Error bounds on the dipole moment μ_z of fulminic acid

Fulminic acid, HCNO, is linear, in the order H–C–N–O along z. It has C–H = 1.07 Å, C–N = 1.17 Å and N–O = 1.20 Å. Ĥ is the Coulomb Hamiltonian of 16 electrons (6 more are frozen) in 11 orbitals: 4σ² 5σ² 6σ² 7σ² 1π⁴ 2π⁴ of Hartree–Fock (RHF) in cc-pVDZ, and the lowest 3 of the 5 virtual combinations closest to the STO-3G space. Its rounded integrals define a finite-basis problem, not the continuum one. Energies are in mEh, with totals counted from E(RHF) = −167.642 Eh. The Fock levels are 4σ −1514 (51% on O), 5σ −1224 (51% on N), 6σ −812 (52% on C), 7σ −726 (70% on O), 1π −675 (52% on N), 2π −401 (54% on O), 3π 266 (47% on C) and 8σ 402 (40% on C). Percentages are uncertified weights of orbitals on atoms and, below, of vectors in excitations i → a of the RHF determinant (only the largest are listed).

ψ is the lowest of 2377 ¹A₁ states (in C₂v), and A is the dipole moment μ_z, Σqz over all charges q, about the centre of nuclear charge (in D). Operators are projected on these states. Enclose ⟨A⟩ in ψ from the means E, a and standard deviations σ, Δ of Ĥ, A in trial states φ: the normalized Møller–Plesset wavefunctions through a given order. A sharp floor under the second level may be used. Bounds are rounded outwards. Widths are taken from the printed bounds; other table entries, intermediate steps and diagnostics use unrounded values.

As an exception, ratios quoted in the text come from the printed numbers. Bounds on sin θ are rounded up, and the worst-case cos θ down.

The one-electron matrix of A has the rounded eigenvalues −6.97, −5.6 (×2), −2.84, 0.13 (×2), 1.98, 5.71 (×2), 5.82, 10.08, and the frozen electrons add 0.16. Filling the unrounded ones from either end with 8 pairs gives A₋ = −26 ≤ A ≤ A₊ = 53.7. Shell by shell, RHF gives 0.158 (frozen electrons) − 2×2.789 (4σ) + 2×1.325 (5σ) + 2×7.029 (6σ) − 2×3.802 (7σ) − 4×1.199 (1π) − 4×0.749 (2π) ≈ −4.11. The determinant's Δ² = 4×3.74² (2π → 3π) + 2×2.12² (7σ → 8σ) + 2×1.61² (6σ → 8σ) + 2×0.829² (5σ → 8σ) + … ≈ 8.48², and its σ² = 441² is 34% 2π² → 3π², 24% 1π² → 3π² and 9.2% 5σ 2π → 3π 8σ. The second ¹A₁ level (92% 2π → 3π), rounded down, is β = 190. A verified Cholesky factorization of Ĥ − β plus a rank-one term proves that only ψ lies below it (this step needs the whole matrix, and is not timed below).

Write ψ = φ cos θ + χ sin θ, with χ ⊥ φ. Any admixture of levels above β adds to the spread of φ's energy, so (Temple, Eckart) tan θ ≤ σ/(β − E), which for order 1 is 195.9/(190 + 108.7): at worst, sin θ = 0.5485 and cos θ = 0.8361. If B ⪰ 0 has mean b in φ, Cauchy–Schwarz gives ⟨B⟩ ≥ ⟨ψ|B|φ⟩²/b ≥ (b cos θ − Δ sin θ)²/b for a positive bracket (Weinhold). Here a = −3.93 and Δ = 7.045. For B = A + 26 the bracket is 22.07×0.8361 − 7.045×0.5485 = 14.59, so ⟨A⟩ ≥ −26 + 14.59²/22.07 ≈ −16.4. For B = 53.7 − A the bracket is 57.63×0.8361 − 7.045×0.5485 = 44.32, so ⟨A⟩ ≤ 53.7 − 44.32²/57.63 ≈ 19.7.

The same steps for each trial state, with the milliseconds taken to find it, give:
φ | dimension | ms | E | σ | a | Δ | sin θ ≤ | lower | upper
RHF | 1 | <0.1 | 0.0 | 441 | −4.11 | 8.48 | 0.919 | A₋ | 49.8
order 1 | 97 | 3 | −108.7 | 196 | −3.93 | 7.05 | 0.549 | −16.4 | 19.7
order 2 | 1281 | 6 | −119.8 | 138 | −3.47 | 6.98 | 0.407 | −12.1 | 11.1
order 3 | 2377 | 8 | −121.4 | 138 | −3.57 | 6.86 | 0.405 | −12.0 | 10.8
order 4 | 2377 | 11 | −121.2 | 153 | −3.35 | 6.92 | 0.443 | −12.9 | 13.2
order 6 | 2377 | 15 | −118.9 | 209 | −3.32 | 6.95 | 0.561 | −16.3 | 20.8
order 8 | 2377 | 19 | −112.8 | 310 | −3.28 | 7.07 | 0.716 | −20.9 | 32.5

Order 4 has a higher energy than order 3 and a weaker bound on θ. Every interval contains the RHF value, −4.11, so the direction of the correlation shift is not decided. The sign of ⟨A⟩ is left open. The width at order 3 is 34 times 0.666, the distance from RHF's −4.110 to the uncertified true −3.444.

Diagonalization (uncertified) gives E₀ = −125.28 and ⟨A⟩ = −3.444, and locates the slack. For some of the trial states, the table compares the bound on sin θ that an exact E₀ would allow with the true value, and then shows what the error χ is made of and how much it changes ⟨A⟩:
φ | E − E₀ | Eckart's √((E − E₀)/(β − E₀)) | true sin θ | χ | unsigned cosine of χ and (A − a)φ | linear term, sin 2θ ⟨χ, Aφ⟩ | ⟨A⟩ − a
order 1 | 17 | 0.23 | 0.11 | 36% doubles | 0.29 | 0.45 | 0.48
order 2 | 5.5 | 0.14 | 0.055 | 63% doubles | 0.0062 | 0.0048 | 0.028
order 3 | 3.9 | 0.12 | 0.037 | 32% doubles | 0.21 | 0.11 | 0.13
order 4 | 4.1 | 0.12 | 0.031 | 37% doubles | 0.27 | −0.12 | −0.089
order 6 | 6.4 | 0.15 | 0.034 | 30% triples | 0.34 | −0.16 | −0.12

At order 2, the bound on sin θ is 7.4 times the truth: it allows for an error only 315 above E₀, while the root-mean-square excitation is 2510. For order 2, (A − a)φ is 88% singles and χ mainly doubles, and taking the two as parallel overstates the linear term 160-fold.

With order 3's sin θ ≤ 0.405, other observables are bounded too:
observable | range | RHF | a | Δ | lower | upper
occupation of 3π, the number of electrons in that shell | [0, 4] | 0 | 0.15 | 0.533 | A₋ | 1.17
quadrupole moment Θ_zz, ½Σq(3z² − r²) over all charges q, about the centre of nuclear charge (in ea₀²) | [−33.1, 29.5] | 2.3 | 2.2 | 8.40 | −9.5 | 12.5

Varying N–O, with new orbitals, order 3 gives:
N–O | β − E | σ | sin θ ≤ | range | a | Δ | lower | upper
1.00 Å | 350 | 44.0 | 0.125 | [−25.2, 51.3] | −1.4 | 6.65 | −3.4 | 1.1
1.20 Å | 311 | 138 | 0.405 | [−26, 53.7] | −3.6 | 6.86 | −12.0 | 10.8
1.40 Å | 298 | 150 | 0.451 | [−33.4, 49.9] | −4.9 | 6.88 | −15.9 | 11.6
1.60 Å | 278 | 52.8 | 0.187 | [−42.7, 46.3] | −5.4 | 6.53 | −9.1 | −1.1
1.90 Å | 152 | 34.6 | 0.223 | [−48.7, 49.6] | −4.7 | 5.98 | −9.5 | 0.6